A moment bootstrap for the Hubbard model on the rectangular lattice at n = 1/4

Spin-½ electrons move on an infinite two-dimensional lattice. The bond vectors, in the lattice basis, are of two types:
  α (chains): (1,0), with t = 1
  β (between chains): (0,1), with t = 0.3
Each site has four bonds.

  H = −Σ_bonds t T_ij + Σ_sites U d_i,

with T_ij = Σ_σ (c†_iσ c_jσ + h.c.), n_i = n_i↑ + n_i↓ and d_i = n_i↑ n_i↓. Here U = 1. There are n = 1/4 electrons per site, and e is the ground-state energy per site. Which families of operators raise the lower bound on e most?

Bounds on e are rounded outwards (lower ones down, upper ones up), and a tiny safety margin can shift even round values. Gaps and percentages come from the rounded bounds.

For any operators O_a, the matrix ⟨O_a† O_b⟩ is positive semidefinite. The expectation values (moments) of a ground state averaged over the symmetries of H obey this. So the least energy of all symmetric moments that do, and that have the given density, is a lower bound, which a sum of squares certifies. Sites are named by position, so 10 is the site at (1,0). The equation of motion
  [c↑(11), H] = −[c↑(01) + c↑(21)] − 0.3 [c↑(10) + c↑(12)] + n↓(11) c↑(11)
suggests which O to try.

Positive density matrices on single bonds, kept throughout, give e ≥ −0.65001. At that optimum the amplitudes g = ⟨c†_i↑ c_j↑⟩ around a site have Σg² = 4 × 0.125² ≈ 0.063, within Pauli's limit ⟨n↑⟩(1 − ⟨n↑⟩) = 0.125 × 0.875 ≈ 0.109. Operators are taken from windows: those of radius 0 to 4, counted in bonds, around the site 00 hold 1, 5, 13, 25 and 41 sites. Taking as O every c_i and c†_i in the largest window gives −0.56840. That optimum has Σg² = 2 × 0.117² + 2 × 0.084² ≈ 0.041. The site is empty, spin up, spin down or doubly occupied with probabilities 0.750, 0.125, 0.125 and 0, for which Cauchy–Schwarz allows 0.125(√0.750 + √0)² ≈ 0.094. Adding b_iσ = (2n_i,−σ − 1)c_iσ gives −0.55897. With windows of radius 0, 1, 2, 3 and 4 this bound is −0.65001, −0.65001, −0.59470, −0.56390 and −0.55897.

Upper bounds come from trial states. Uncorrelated sites, filled at random so as to minimize just the on-site terms, have energy 0. A Hartree–Fock state with no appreciable local spins and about equal densities on all sites gives e ≤ −0.53525. Separate strips holding 3/4 of the bonds, in matrix-product states of bond dimension 50, give e ≤ −0.51235. A gap is the distance from a lower bound to −0.53525, relative to the energy 0.53525 gained over the uncorrelated sites.

Each round now tries every remaining family and keeps the best. One-site operators fill the window of radius 2, and the others that of radius 1, which has 4 bonds. Here a pair i, j is a bond; a triple i, j, k is any three connected sites; l is two bonds from i; ñ_i = n_i − 1; S is the spin. Adjoints and all spin components are included. The 4-site ρ is the density matrix of the sites 00 01 10 11. A ground state also has ⟨[H, O]⟩ = 0, which is tried for number-conserving O of low degree whose equation needs no new moments. Each entry is the rise of the rounded lower bound, in percent of the distance 0.02372 from −0.55897 to the upper bound, and 0 stands for anything under 0.05.
family | new moments at first | round 1 | round 2 | round 3 | round 4 | round 5 | round 6
{n_i, n_i², S_i, c†_i c_j} | 87 | 0 | 0 | 0.1 | 0 | 0 | 0
{c_i c_i, c_i c_j} | 28 | 0 | 0 | 0 | 0 | 0 | 0
ñ_i c_j | 124 | 3.3 | 1.0 | 0.9 | kept | kept | kept
S_i c_j | 124 | 5.9 | kept | kept | kept | kept | kept
c†_i c_j c_j | 123 | 0.8 | 0.7 | 0.7 | 0.2 | 0.4 | kept
S_i S_j | 6 | 0 | 0 | 0 | 0 | 0 | 0
{c†_i b_j, b†_i b_j} | 37 | 0 | 0 | 0 | 0 | 0 | 0
S_i b_j | 124 | 4.0 | 0.5 | 0.2 | 0.2 | 0.1 | 0.1
c†_i c_j c_k | 808 | 0.1 | 1.8 | kept | kept | kept | kept
S_i c_l | 201 | 1.1 | 0.8 | 0.4 | 0 | 0 | 0
4-site ρ | 275 | 0.1 | 0.3 | 0.3 | 0 | 0 | 0
⟨[H, O]⟩ = 0 | 0 | no equations | no equations | 0.1 | 0.3 | kept | kept
Once S_i c_j is in, the gain from c†_i c_j c_k grows from 0.1% to 1.8%. Most of what S_i b_j offered in round 1 is also supplied by S_i c_j. Most of what ñ_i c_j offered in round 1 is also supplied by S_i c_j.

In the ladder each row adds to those above it. The last columns are some uncertified means at one optimum. Sums and limits use their unrounded values.
added | moments | largest matrix | seconds for this solve alone | lower bound | gap | d_i | T_ij on α | T_ij on β | S_i·S_j on α | S_i·S_j on β | Σg² | its Cauchy–Schwarz limit
bonds only | 18 | 4 | <0.1 | −0.65001 | 21% | 0.000 | 0.500 | 0.500 | 0.000 | 0.000 | 0.063 | 0.094
c_i | 60 | 41 | <0.1 | −0.56840 | 6.2% | 0.000 | 0.468 | 0.334 | −0.003 | −0.013 | 0.041 | 0.094
b_i | 144 | 82 | 0.2 | −0.55897 | 4.4% | 0.005 | 0.466 | 0.325 | −0.014 | −0.053 | 0.040 | 0.106
S_i c_j | 268 | 90 | 0.4 | −0.55757 | 4.2% | 0.007 | 0.464 | 0.335 | −0.013 | −0.010 | 0.041 | 0.107
c†_i c_j c_k | 1082 | 126 | 5 | −0.55714 | 4.1% | 0.008 | 0.464 | 0.337 | −0.014 | −0.011 | 0.041 | 0.108
ñ_i c_j | 1182 | 134 | 4 | −0.55693 | 4.1% | 0.008 | 0.465 | 0.335 | −0.014 | −0.011 | 0.041 | 0.108
⟨[H, O]⟩ = 0 | 1182 | 134 | 4 | −0.55687 | 4.0% | 0.008 | 0.465 | 0.335 | −0.015 | −0.011 | 0.041 | 0.108
c†_i c_j c_j | 1282 | 142 | 4 | −0.55677 | 4.0% | 0.009 | 0.465 | 0.335 | −0.015 | −0.011 | 0.041 | 0.108
S_i b_j | 1429 | 150 | 7 | −0.55674 | 4.0% | 0.009 | 0.465 | 0.335 | −0.015 | −0.010 | 0.041 | 0.108
all the others at once | 1991 | 162 | 13 | −0.55673 | 4.0% | 0.009 | 0.465 | 0.335 | −0.015 | −0.011 | 0.041 | 0.108

From the bound −0.55674 after round 6, leaving out c_i costs 0.03897; b_i costs 0.00141; c†_i c_j c_k costs 0.00034; S_i c_j costs 0.00019; ñ_i c_j costs 0.00017; ⟨[H, O]⟩ = 0 costs 0.00011; c†_i c_j c_j costs 0.00011; S_i b_j costs 0.00003.

The gap 0.02148 of the best bound splits among the terms of H by the difference of their uncertified means:
term | coefficient per site | mean in the bound | in the best trial state | part of the gap
d_i | 1 | 0.00876 | 0.01562 | 0.0069
T_ij on α bonds | −1 | 0.46511 | 0.45327 | 0.0118
T_ij on β bonds | −0.3 | 0.33459 | 0.32536 | 0.0028

Result: −0.55673 ≤ e ≤ −0.53525, a gap of 4.0%.